Bounds on ground-state correlations in the Hubbard model on the dimerized chain at n = 2/3

Spin-½ electrons move on an infinite one-dimensional lattice with sites A and B in each cell. Each cell's bonds, with the far end's cell offset in brackets, are of two types:
  α (strong): A–B, with t = 1
  β (weak): B–A(1), with t = 0.7
Each site has two bonds.

  H = −Σ_bonds t T_ij + Σ_sites U d_i,

with T_ij = Σ_σ (c†_iσ c_jσ + h.c.), n_i = n_i↑ + n_i↓ and d_i = n_i↑ n_i↓. Here U = 6. There are n = 2/3 electrons per site, or 4/3 per cell, and e is the ground-state energy per site. What can be proved about ⟨d(A0)⟩ and ⟨T(B0,A1)⟩ and about other local means, in any ground state averaged over the translations and point symmetries of H? Sites are named by position, so B1 is site B of cell 1.

Bounds and proved ranges are rounded outwards (lower ends down, upper ends up), and a tiny safety margin can shift even round values. Percentages and ratios come from the printed numbers.

Averaging also over spin rotations changes none of the means bounded here. The state's expectation values (moments) have the given density, and obey four more kinds of constraint. Minimizing and maximizing a mean over all symmetric moments that do so is a semidefinite program, whose dual certifies the range.

Positivity: ⟨O†O⟩ ≥ 0 for every O on one bond, and for all linear combinations of the following. Operators are taken from windows: those of radius 0 to 5, counted in bonds, around the site A0 hold 1, 3, 5, 7, 9 and 11 sites. The largest supplies c_i; b_i. That of radius 3 supplies S_i; {n_i, n_i²}; c_i c_i; c†_i c_j; c_i c_j; ñ_i c_j; S_i c_j; c†_i c_j c_j; S_i S_j; S_i c_l. Here a pair i, j is a bond; l is two bonds from i; ñ_i = n_i − 1; b_iσ = (2n_i,−σ − 1)c_iσ; S is the spin. Adjoints and all spin components are included. These involve 755 moments and give e ≥ −0.6655.

Energy: a ground state lies below every trial state. Uncorrelated sites, filled at random so as to minimize just the on-site terms, have energy 0. A Hartree–Fock state in a tripled cell (local spins up to 0.39, hardly any net spin, densities that differ by up to 0.36 on equivalent sites) gives e ≤ −0.4890. Matrix-product states of bond dimension 16, 40 and 100 give e ≤ −0.6258, −0.6280 and −0.6285. So the moments' energy is held below −0.6285.

Stationarity: ⟨[H, O]⟩ = 0 for every number-conserving O. A search among O of low degree gave 34 independent equations with no new moments, raising the bound to −0.6634. Examples follow. We write P_ij = c†_i↑ c†_i↓ c_j↓ c_j↑ + h.c., X_ij = Σ_σ (c†_iσ c_jσ + h.c.) n_i,−σ, Y_ij = Σ_σ (c†_iσ c_jσ + h.c.)(n_i,−σ − n_j,−σ)², S_ij = ½ c†_i σ c_j + h.c. (σ being the Pauli matrices) and R_kij = c†_k↑ c†_k↓ (c_i↓ c_j↑ + c_j↓ c_i↑) + h.c.
O = Σ_σ n_i,−σ c†_iσ c_jσ − h.c., with i = B0, j = A0, gives after merging equivalent terms
  4⟨d(A0)⟩ − ⟨n(A0) n(B0)⟩ + 4⟨S(A0)·S(B0)⟩ + 2⟨P(A0,B0)⟩ + 3⟨Y(A0,B0)⟩ + 0.7⟨X(A0,A1)⟩ − 0.35⟨n(B0) T(A0,A1)⟩ + 1.4⟨S(B0)·S(A0,A1)⟩ + 0.7⟨R(B0,A0,A1)⟩ = 0.
From the best trial state's unrounded means these terms are about 0.08, −0.34, −0.74, 0.07, 1.15, 0.06, −0.05, −0.33 and 0.10, which cancel to two decimals. Without stationarity, the moments found at the lowest and highest ⟨d(A0)⟩ make it −0.74 and 0.72.
O = Σ_σ n_i,−σ c†_iσ c_jσ − h.c., with i = A1, j = B0, gives after merging equivalent terms
  2.8⟨d(A0)⟩ + ⟨X(A1,A0)⟩ − 0.7⟨n(B0) n(A1)⟩ + 2.8⟨S(B0)·S(A1)⟩ + 1.4⟨P(B0,A1)⟩ + 3⟨Y(B0,A1)⟩ − 0.5⟨n(A1) T(B0,B1)⟩ + 2⟨S(A1)·S(B0,B1)⟩ + ⟨R(A1,B0,B1)⟩ = 0.
From the best trial state's unrounded means these terms are about 0.058, 0.084, −0.262, −0.413, 0.030, 0.912, −0.075, −0.475 and 0.141, which cancel to three decimals. Without stationarity, the moments found at the lowest and highest ⟨d(A0)⟩ make it −0.61 and 0.60.

Stability: the state is a ground state of H − μN for some chemical potential μ, so ⟨O†[H − μN, O]⟩ ≥ 0. This is imposed for linear combinations of one-site operators from the window of radius 3. Since μ is unknown, they have to conserve N. For Hermitian O it is the sum rule ⟨[O, [H, O]]⟩ ≥ 0:
  O = d(A1) gives ⟨X(A1,B1)⟩ + 0.7⟨X(B0,A1)⟩ ≥ 0;
  O = n(A1) gives ⟨T(A1,B1)⟩ + 0.7⟨T(B0,A1)⟩ ≥ 0.

The table has the proved ranges as constraints are added, and then as some are weakened again.
constraints | ⟨d(A0)⟩ | ⟨T(B0,A1)⟩ | seconds
single bonds and energy | 0.0005 to 0.0842 | 0.554 to 1.334 | 0.1
positivity and energy | 0.0040 to 0.0393 | 0.596 to 1.041 | 3
+ stationarity | 0.0120 to 0.0284 | 0.647 to 0.941 | 3
+ stability | 0.0120 to 0.0284 | 0.647 to 0.941 | 3
all four, with the mean-field ceiling −0.4890 | 0.0000 to 0.0523 | 0.181 to 1.042 | 3
no energy ceiling | 0.0000 to 0.3334 | −0.001 to 1.064 | 3
no energy ceiling and no stability | 0.0000 to 0.3334 | −1.066 to 1.064 | 3
For ⟨d(A0)⟩, stationarity narrows the range by 54%. With no ceiling it is 20 times as wide. For ⟨T(B0,A1)⟩, stationarity narrows the range by 34%. With no ceiling it is 3.6 times as wide, and there stability cuts 50% of the range.

With all constraints, the proved ranges are these, beside uncertified values.
mean | bonds apart | proved range | best trial state | mean field
⟨d(A0)⟩ | 0 | 0.0120 to 0.0284 | 0.0206 | 0.0197
⟨T(B0,A1)⟩ | 1 | 0.647 to 0.941 | 0.788 | 0.568
⟨T(A0,B0)⟩ | 1 | 0.813 to 1.045 | 0.953 | 0.817
⟨T(A0,A1)⟩ | 2 | 0.134 to 0.515 | 0.397 | 0.091
⟨T(A0,B1)⟩ | 3 | −0.319 to 0.281 | 0.044 | −0.033
⟨S(B0)·S(A1)⟩ | 1 | −0.237 to −0.014 | −0.147 | −0.038
⟨S(A0)·S(B0)⟩ | 1 | −0.246 to −0.063 | −0.184 | −0.063
⟨S(A0)·S(A1)⟩ | 2 | −0.191 to 0.036 | −0.057 | −0.035
⟨n(B0) n(A1)⟩ | 1 | 0.309 to 0.442 | 0.374 | 0.358
⟨n(A0) n(B0)⟩ | 1 | 0.293 to 0.400 | 0.339 | 0.316
⟨n(A0) n(A1)⟩ | 2 | 0.334 to 0.501 | 0.424 | 0.419
⟨n(B0) n(A2)⟩ | 3 | 0.311 to 0.575 | 0.441 | 0.451
⟨n(A0) n(B1)⟩ | 3 | 0.314 to 0.568 | 0.439 | 0.451
⟨P(A0,B0)⟩ | 1 | 0.013 to 0.046 | 0.033 | 0.029
⟨P(B0,A1)⟩ | 1 | 0.000 to 0.038 | 0.021 | 0.018
⟨P(A0,A1)⟩ | 2 | −0.018 to 0.034 | 0.005 | 0.004

The sign of the spin correlation is antiferromagnetic for ⟨S(B0)·S(A1)⟩ and ⟨S(A0)·S(B0)⟩, and left open for ⟨S(A0)·S(A1)⟩. The ranges exclude the mean-field value of ⟨T(B0,A1)⟩ and ⟨T(A0,A1)⟩. The energy itself is known to 5.6% of the 0.6285 gained over the uncorrelated sites: −0.6634 ≤ e ≤ −0.6285.